Two qubits with YY coupling, and one mode with anisotropic coupling

With Pauli matrices X, Y, Z and an untruncated oscillator a, in units of a's quantum,
H = 0.5(Z₁ + Z₂) − 0.25Y₁Y₂ + a†a + [(0.6(X₁ + X₂) − 0.3i(Y₁ + Y₂))a† + h.c.].
Bound the ground energy E from below, by sums of squares and by constraints on the ground state's moments.

Bounds are rounded outwards (lower ones down, upper ones up). Gaps and percentages come from the printed numbers, unless stated otherwise.

H is real and commutes with Z₁Z₂(−1)^(a†a) and the relabelling (2 → 1, 1 → 2). A Ritz state with up to 12 quanta gives E ≤ −1.66369, which is S ≈ 0.633 below the uncoupled level at −1.031. Dropping the square A†A with A = 0.6(X₁ + X₂) − 0.3i(Y₁ + Y₂) + a leaves −0.9 + 0.14(Z₁ + Z₂) − 0.72X₁X₂ − 0.43Y₁Y₂, so E ≥ −2.0500, a gap of 0.61 S.

Any other squares A†A may be dropped too, if what remains acts on the qubits alone. Letting A combine a, a† and qubit operators of the same symmetry gives −1.7992, closing 65% of that gap. Further terms in A, the best pair first, with the runners-up in brackets:
Z₁Z₂a and Z₁Z₂a†: −1.6973, 91% closed (in their place, the pair with Y₁Y₂a would reach about −1.7159 and that with X₁X₂a −1.7844).

Rounded, such a certificate is H = R + Σ Qᵢⱼvᵢ†vⱼ, with Q positive semidefinite and given by its lower triangle:
v = (X₁ + X₂, i(Y₁ + Y₂), X₁Z₂ + Z₁X₂, i(Y₁Z₂ + Z₁Y₂), a, a†, Z₁Z₂a, Z₁Z₂a†),
Q = [0.189; −0.082, 0.079; 0.023, −0.054, 0.079; −0.047, 0.023, −0.082, 0.189; 0.283, −0.13, 0.02, −0.017, 0.469; 0.017, 0.02, −0.02, −0.017, 0, 0.031; −0.017, 0.02, −0.13, 0.283, 0.031, 0, 0.469; −0.017, −0.02, 0.02, 0.017, 0, −0.031, 0, 0.031].
Expanding reproduces H's terms with oscillators, here up to adjoints and relabelling:
X₁a: 0.283 + 0.017 + 0.283 + 0.017 = 0.6
iY₁a: 0.13 + 0.02 + 0.13 + 0.02 = 0.3
a†a: 0.469 + 0.031 + 0.469 + 0.031 = 1
X₁Z₂a: 0.02 − 0.02 + 0.02 − 0.02 = 0
iY₁Z₂a: 0.017 − 0.017 + 0.017 − 0.017 = 0
Z₁Z₂a†a: 2·0.031 − 2·0.031 = 0
What remains is R = −1.134 + 0.08(Z₁ + Z₂) − 0.54X₁X₂ − 0.378Y₁Y₂ − 0.342Z₁Z₂, whose lowest eigenvalue gives E ≥ −1.71. This short version closes 88% of the first gap.

Allowing every A that is linear in the oscillator is the same as minimizing ⟨H⟩ over moments of degree 2 with all ⟨A†A⟩ ≥ 0, and gives −1.6973. An eigenstate also has ⟨[H, O]⟩ = 0, which that optimum violates. Of the most violated cases, these four gain most, with shares from unrounded bounds:
[H, X₁a] = −0.6 − 0.3Z₁ − 0.6X₁X₂ + 0.3iX₁Y₂ − X₁a + iY₁a + 0.5iZ₁Y₂a + 0.6(Z₁a² − Z₁a†a) has the mean 0.098. Imposed alone, it closes 21% of what is left.
[H, X₁Z₂a] = −0.6Z₂ + 0.3(X₁X₂ − Z₁Z₂) − 0.6iX₁Y₂ − X₁Z₂a + iY₁Z₂a − 0.6(X₁X₂a² − X₁X₂a†a − Z₁Z₂a² + Z₁Z₂a†a) − 1.2i(X₁Y₂a² + X₁Y₂a†a) has the mean −0.041. Imposed alone, it closes 3.5% of what is left.
[H, iY₁Z₂a] = −0.3Z₂ + 0.3iY₁X₂ + 0.6(Y₁Y₂ − Z₁Z₂) + 0.5X₂a + X₁Z₂a − iY₁Z₂a − 0.6i(Y₁X₂a² − Y₁X₂a†a) + 1.2(Y₁Y₂a² + Y₁Y₂a†a − Z₁Z₂a² − Z₁Z₂a†a) has the mean 0.098. Imposed alone, it closes under 1% of what is left.
[H, iY₁a] = −0.3 − 0.6Z₁ − 0.6iY₁X₂ − 0.3Y₁Y₂ + X₁a − iY₁a − 1.2(Z₁a² + Z₁a†a) has the mean −0.041. Imposed alone, it closes under 1% of what is left.
A ground state has ⟨O†[H, O]⟩ ≥ 0 as well, since O cannot lower its energy. One case limits the fourth moment:
O = a²: ⟨1.2(X₁a†²a + X₂a†²a) − 0.6i(Y₁a†²a + Y₂a†²a) + 2a†²a²⟩ ≤ 0.

In the table O runs over the products whose commutator fits the degree, and ⟨Oᵢ†[H, Oⱼ]⟩ is a positive matrix.
constraints | moments | lower bound | gap/S | time
degree 2: squares | 19 | −1.6973 | 0.053 | 10 ms
and [H, O] | 19 | −1.6876 | 0.038 | 10 ms
and O†[H, O] | 19 | −1.6876 | 0.038 | 30 ms
degree 4: squares alone | 44 | −1.6973 | 0.053 | 40 ms
and O†[H, O] for O = a² | 44 | −1.6683 | 0.0073 | 30 ms
and [H, O] | 44 | −1.6655 | 0.0029 | 30 ms
and O†[H, O] | 44 | −1.66389* | 3.2e-4 | 90 ms
*Proved, but the solver was too inaccurate to tell whether these constraints give more.
Squares of degree 4 alone gain nothing, as their quartic terms cannot cancel. The solver's residuals are bounded with the ground state's ‖aᵏψ‖ ≤ 1.8ᵏ, which follows from taking those powers for O. Maximizing ⟨H⟩ under the last row's constraints gives E ≤ −1.650 with no trial state.

With ⟨H⟩ held below the Ritz bound, the sixth row encloses these moments of the equal mixture of ground states:
moment | first row's optimum (uncertified) | proved
⟨Z₁⟩ | −0.307 | [−0.331, −0.324]
⟨Y₁Y₂⟩ | 0.268 | [0.20, 0.22]
⟨X₁a⟩ | −1.000 | [−0.98, −0.96]
⟨iY₁a⟩ | −0.087 | [−0.067, −0.060]
⟨a²⟩ | 1.148 | [1.11, 1.14]
⟨a†a⟩ | 1.183 | [1.10, 1.13]